Ising model on the 1/5-depleted square lattice, with J₁, J₁′, J₂′, J₃, J₃′ and J₄

The infinite 1/5-depleted square lattice consists of the integer points (x, y) with x + 2y not divisible by 5, with metric R² = x² + y². Each site has a spin σ = ±1, and H = Σ J σᵢσⱼ, counting each pair once, with couplings labelled by symmetry class.

class | R² | example | pairs per site
1 | 1 | (1,0) to (2,0) | 1
1′ | 1 | (0,1) to (1,1) | 1/2
2′ | 2 | (1,0) to (2,1), ends share 2 class-1 neighbours | 1/2
3 | 4 | (1,0) to (3,0), a site at its midpoint | 1
3′ | 4 | (−1,0) to (1,0), no site at its midpoint | 1/2
4 | 5 | (−1,0) to (1,1) | 1

Bound the ground-state energy per site, E₀, for (J₁, J₁′, J₂′, J₃, J₃′, J₄) = (−3, 3, 1, −1, 1, −1), (5, 1, 3, −1, 1, −1), (−4, 1, 2, 1, 1, 1), (−3, −1, 3, 2, 2, −1) and (8, 5, 5, 3, 5, 4).

With spatial averages C = ⟨σᵢσⱼ⟩, the energy per site is E = J₁C₁ + (1/2)J₁′C₁′ + (1/2)J₂′C₂′ + J₃C₃ + (1/2)J₃′C₃′ + J₄C₄. An inequality that holds in every state of a small cluster can be averaged over all the cluster's symmetry images. That makes it a linear constraint on these moments in any configuration, periodic or not. Below, a, b, c, … are the values on a cluster's sites, in order, and brackets give the classes of their pairs. Each step adds a constraint that the last optimum violates, and minimizes E again. The steps were picked from a wider search, with the final certificate known.

For (−3, 3, 1, −1, 1, −1), E = −3C₁ + (3/2)C₁′ + (1/2)C₂′ − C₃ + (1/2)C₃′ − C₄. Term by term, E ≥ −15/2 at the moments (C₁, C₁′, C₂′, C₃, C₃′, C₄) = (1, −1, −1, 1, −1, 1).
On the straight row a (1,0), b (2,0), c (3,0) [ab in class 1; bc in 1′; ac in 3], ⟨(b+c−a)²⟩ = 3 − 2C₁ + 2C₁′ − 2C₃ ≥ 1, as the sum is odd, so L₁ = 1 − C₁ + C₁′ − C₃ ≥ 0. It was −2 at the last optimum; now linear programming gives E ≥ −11/2 at (1, −1, −1, −1, −1, 1).
On the right triangle a (1,0), b (2,0), c (1,1) [ab, ac in 1; bc in 2′], (b+c−a)² ≥ 1 gives L₂ = 1 − 2C₁ + C₂′ ≥ 0. It was −2; now E ≥ −9/2 at (1, −1, 1, −1, −1, 1).
On (−1,0), (1,0), (1,1) [bc in 1; ab in 3′; ac in 4], (a+b−c)² ≥ 1 gives L₃ = 1 − C₁ + C₃′ − C₄ ≥ 0. It was −2; now E ≥ −7/2 at (1, −1, 1, −1, 1, 1).
The certificate is E + 7/2 = L₁ + (1/2)L₂ + (1/2)L₃ + (1/2)(1 − C₁) + (1/2)(1 + C₁′) + (1/2)(1 − C₄), in which no term is negative. From above, a search of periodic cells suggests σ = −1 only where 3x + y ≡ 1, 2, 8, 9 mod 10 (8-site cell). Per cell 0 of 8, 4 of 4, 0 of 4, 8 of 8, 0 of 4 and 0 of 8 pairs are antiparallel, which matches the optimum, so E₀ = −7/2.
Relative to the ordering energy (a uniformly random configuration’s energy minus this one’s), 7/2, the gap went 114%, 57%, 29%, 0, and dropping one constraint reopens it to 57% (L₁), 29% (L₂) or 29% (L₃). For general couplings the multipliers are −J₃ on L₁, J₂′/2 on L₂, J₃′/2 on L₃, (2J₃ − 2J₁ − 2J₂′ − J₃′)/2 on (1 − C₁), (J₁′ + 2J₃)/2 on (1 + C₁′) and (−J₃′ − 2J₄)/2 on (1 − C₄). Varying J₂′ alone, the proof holds for 0 ≤ J₂′ ≤ 3/2.

For (5, 1, 3, −1, 1, −1), E = 5C₁ + (1/2)C₁′ + (3/2)C₂′ − C₃ + (1/2)C₃′ − C₄. With L₁ to L₃, E ≥ −19/2 at (−1, −1, −1, 1, −1, 1).
On the sites of L₂, (a+b+c)² ≥ 1 gives L₄ = 1 + 2C₁ + C₂′ ≥ 0. It was −2; now E ≥ −13/2 at (−1, −1, 1, 1, −1, 1).
On (0,1), (1,1), (0,3) [ab in 1′; ac in 3; bc in 4], (a+b−c)² ≥ 1 gives L₅ = 1 + C₁′ − C₃ − C₄ ≥ 0. It was −2; now E ≥ −11/2 at (−1, 1, 1, 1, −1, 1).
On the sites of L₁, (a+b−c)² ≥ 1 gives L₆ = 1 + C₁ − C₁′ − C₃ ≥ 0. It was −2; now E ≥ −5 at (−1, 0, 1, 0, −1, 1).
The certificate is E + 5 = (3/2)L₄ + (3/4)L₅ + (1/4)L₆ + (7/4)(1 + C₁) + (1/2)(1 + C₃′) + (1/4)(1 − C₄). Take σ = −1 only where 2x − y ≡ 1, 4, 7, 8 mod 10 (8-site cell). Per cell 8 of 8, 2 of 4, 0 of 4, 4 of 8, 4 of 4 and 0 of 8 pairs are antiparallel, which matches the optimum, so E₀ = −5.
Relative to the ordering energy, 5, the gap went 90%, 30%, 10%, 0, and dropping one constraint reopens it to 60% (L₄), 30% (L₅) or 10% (L₆). As C₃ = −(1/2)L₅ − (1/2)L₆ + (1/2)(1 + C₁) + (1/2)(1 − C₄), any configuration within ε of E₀ has −2ε ≤ C₃ ≤ 2ε.

For (−4, 1, 2, 1, 1, 1), E = −4C₁ + (1/2)C₁′ + C₂′ + C₃ + (1/2)C₃′ + C₄. With L₁ to L₆, E ≥ −6 at (1, −1, 1, −1, −1, −1).
On the sites of L₅, (a+b+c)² ≥ 1 gives L₇ = 1 + C₁′ + C₃ + C₄ ≥ 0. It was −2; now E ≥ −5 at (1, 1, 1, −1, −1, −1).
On the sites of L₁, (a−b+c)² ≥ 1 gives L₈ = 1 − C₁ − C₁′ + C₃ ≥ 0. It was −2; now E ≥ −9/2 at (1, 0, 1, 0, −1, −1).
The certificate is E + 9/2 = L₂ + (3/4)L₇ + (1/4)L₈ + (7/4)(1 − C₁) + (1/2)(1 + C₃′) + (1/4)(1 + C₄). Take σ = −1 only where 2x − y ≡ 1, 2, 3, 4 mod 10 (8-site cell). Per cell 0 of 8, 2 of 4, 0 of 4, 4 of 8, 4 of 4 and 8 of 8 pairs are antiparallel, which matches the optimum, so E₀ = −9/2.
Relative to the ordering energy, 9/2, the gap went 33%, 11%, 0, and dropping one constraint reopens it to 44% (L₂), 33% (L₇) or 11% (L₈). The simpler choice of σ = −1 only where 2x − y ≡ 3, 4 mod 5 (4-site cell) has moments (0, −1, −1, 0, −1, 0), so the certificate's nonzero terms are L₈ = 2, 1 − C₁ = 1 and 1 + C₄ = 1, and it lies (1/4)·2 + (7/4)·1 + (1/4)·1 = 5/2 above the lower bound.

For (−3, −1, 3, 2, 2, −1), E = −3C₁ − (1/2)C₁′ + (3/2)C₂′ + 2C₃ + C₃′ − C₄. With L₁ to L₈, E ≥ −9/2 at (0, 0, −1, −1, −1, 0).
On a (0,1), b (−1,2), c (−1,0), d (1,0), e (2,1) [ab, de in 2′; bc, ea in 3; cd in 3′], one of a ≠ b, b ≠ c, c ≠ d, d ≠ e, e ≠ a must fail. Their failure rates obey 2(1 + C₂′)/2 + 2(1 + C₃)/2 + (1 + C₃′)/2 ≥ 1, or L₉ = 3 + 2C₂′ + 2C₃ + C₃′ ≥ 0. It was −2; now E ≥ −21/5 at (1/5, −1/5, −3/5, −1, 1/5, 1).
On the sites of L₅, (a−b+c)² ≥ 1 gives L₁₀ = 1 − C₁′ + C₃ − C₄ ≥ 0. It was −4/5; now E ≥ −4 at (1/3, −1/3, −1/3, −1, −1/3, 1/3).
On (1,0), (0,1), (2,1) [ab in a further class 2, with R² = 2; ac in 2′; bc in 3], (a+b+c)² ≥ 1 gives 1 + C₂′ + C₃ + C₂ ≥ 0. On (0,1), (2,1), (1,3) [ab in 3; bc in 4; ac in a further class 4′, with R² = 5], (a+b−c)² ≥ 1 gives 1 + C₃ − C₄ − C₄′ ≥ 0. On a (0,−1), b (−1,0), c (1,0), d (0,1), e (1,1) [ce in 1; de in 1′; ab, ac, bd, cd in 2; ad, bc in 3′; be in 4; ae in 4′], ⟨(a−b−c+d+e)²⟩ = 5 − 2C₁ + 2C₁′ + 4C₃′ − 2C₄ − 8C₂ + 2C₄′ ≥ 1, so 2 − C₁ + C₁′ + 2C₃′ − C₄ − 4C₂ + C₄′ ≥ 0. Adding these three with weights 4, 1 and 1 cancels C₂ and C₄′ and leaves L₁₁ = 7 − C₁ + C₁′ + 4C₂′ + 5C₃ + 2C₃′ − 2C₄ ≥ 0. It was −4/3; now E ≥ −15/4 at (1/2, −1/2, 0, −1, 0, 1/2).
The certificate is E + 15/4 = (3/4)L₂ + (5/8)L₃ + (11/16)L₈ + (3/16)L₁₁ + (3/8)(1 + C₃). Take σ = −1 only where 4x + 3y ≡ 1, 2, 3, 4, 6, 8, 17, 19 mod 20 (16-site cell). Per cell 4 of 16, 6 of 8, 4 of 8, 16 of 16, 4 of 8 and 4 of 16 pairs are antiparallel, which matches the optimum, so E₀ = −15/4.
Relative to the ordering energy, 15/4, the gap went 20%, 12%, 6.7%, 0, and dropping one constraint reopens it to 33% (L₂), 33% (L₃), 13% (L₈) or 6.7% (L₁₁). For general couplings the multipliers are (J₁′ − 2J₁ − 2J₃′ − 2J₄)/4 on L₂, (J₁′ + 2J₃′ − 2J₁ − 2J₂′ − 2J₄)/8 on L₃, (J₃′ + 2J₄)/2 on L₇, (2J₁ − 9J₁′ + 2J₂′ + 10J₃′ + 18J₄)/16 on L₈, (2J₁ − J₁′ + 2J₂′ + 2J₃′ + 2J₄)/16 on L₁₁ and (7J₁′ + 8J₃ − 6J₁ − 6J₂′ − 14J₃′ − 22J₄)/8 on (1 + C₃). Varying J₂′ alone, the proof holds for 3/2 ≤ J₂′ ≤ 7/2. Below 3/2 the structure is beaten by σ = −1 only where 3x + y ≡ 1, 2, 8, 9 mod 10 (8-site cell), with moments (1, −1, 1, −1, 1, 1).

For (8, 5, 5, 3, 5, 4), E = 8C₁ + (5/2)C₁′ + (5/2)C₂′ + 3C₃ + (5/2)C₃′ + 4C₄. With L₁ to L₁₁, E ≥ −25/2 at (−1, 1, 1, −1, −1, −1).
On the sites of L₃, (a+b+c)² ≥ 1 gives L₁₂ = 1 + C₁ + C₃′ + C₄ ≥ 0. It was −2; now E ≥ −19/2 at (−1, −1, 1, −1, −1, 1).
On the sites of L₁, (a+b+c)² ≥ 1 gives L₁₃ = 1 + C₁ + C₁′ + C₃ ≥ 0. It was −2; now E ≥ −47/6 at (−1/3, 1/3, −1/3, −1, −1/3, −1/3).
On (1,0), (0,1), (2,1) [ab in 2; ac in 2′; bc in 3], (a+b+c)² ≥ 1 gives 1 + C₂′ + C₃ + C₂ ≥ 0. On (0,1), (2,1), (0,2) [ac in 1; ab in 3; bc in 4′], (a+b+c)² ≥ 1 gives 1 + C₁ + C₃ + C₄′ ≥ 0. On a (0,−1), b (−1,0), c (1,0), d (0,1), e (1,1) [ce in 1; de in 1′; ab, ac, bd, cd in 2; ad, bc in 3′; be in 4; ae in 4′], ⟨(b+c+e−a−d)²⟩ = 5 + 2C₁ − 2C₁′ + 4C₃′ + 2C₄ − 8C₂ − 2C₄′ ≥ 1, so 2 + C₁ − C₁′ + 2C₃′ + C₄ − 4C₂ − C₄′ ≥ 0. Adding these three with weights 4, 1 and 1 cancels C₂ and C₄′ and leaves L₁₄ = 7 + 2C₁ − C₁′ + 4C₂′ + 5C₃ + 2C₃′ + C₄ ≥ 0. It was −4/3; now E ≥ −31/4 at (−1/2, 1/2, 0, −1, 0, −1/2).
The certificate is E + 31/4 = (9/4)L₄ + (25/16)L₇ + (19/8)L₁₂ + L₁₃ + (1/16)L₁₄ + (1/8)(1 + C₃). Take σ = −1 only where 2x − y ≡ 1, 2, 7, 8, 13, 14, 16, 19 mod 20 (16-site cell). Per cell 12 of 16, 2 of 8, 4 of 8, 16 of 16, 4 of 8 and 12 of 16 pairs are antiparallel, which matches the optimum, so E₀ = −31/4.
Relative to the ordering energy, 31/4, the gap went 61%, 23%, 1.1%, 0, and dropping one constraint reopens it to 57% (L₄), 19% (L₇), 61% (L₁₂), 23% (L₁₃) or 1.1% (L₁₄). The simpler choice of σ = −1 only where 2x − y ≡ 1, 4 mod 5 (4-site cell) has moments (−1, 1, 1, −1, 1, −1), so the certificate's nonzero term is L₁₄ = 4, and it lies (1/16)·4 = 1/4 above the lower bound.

The searches whose results were kept took 0.4 s.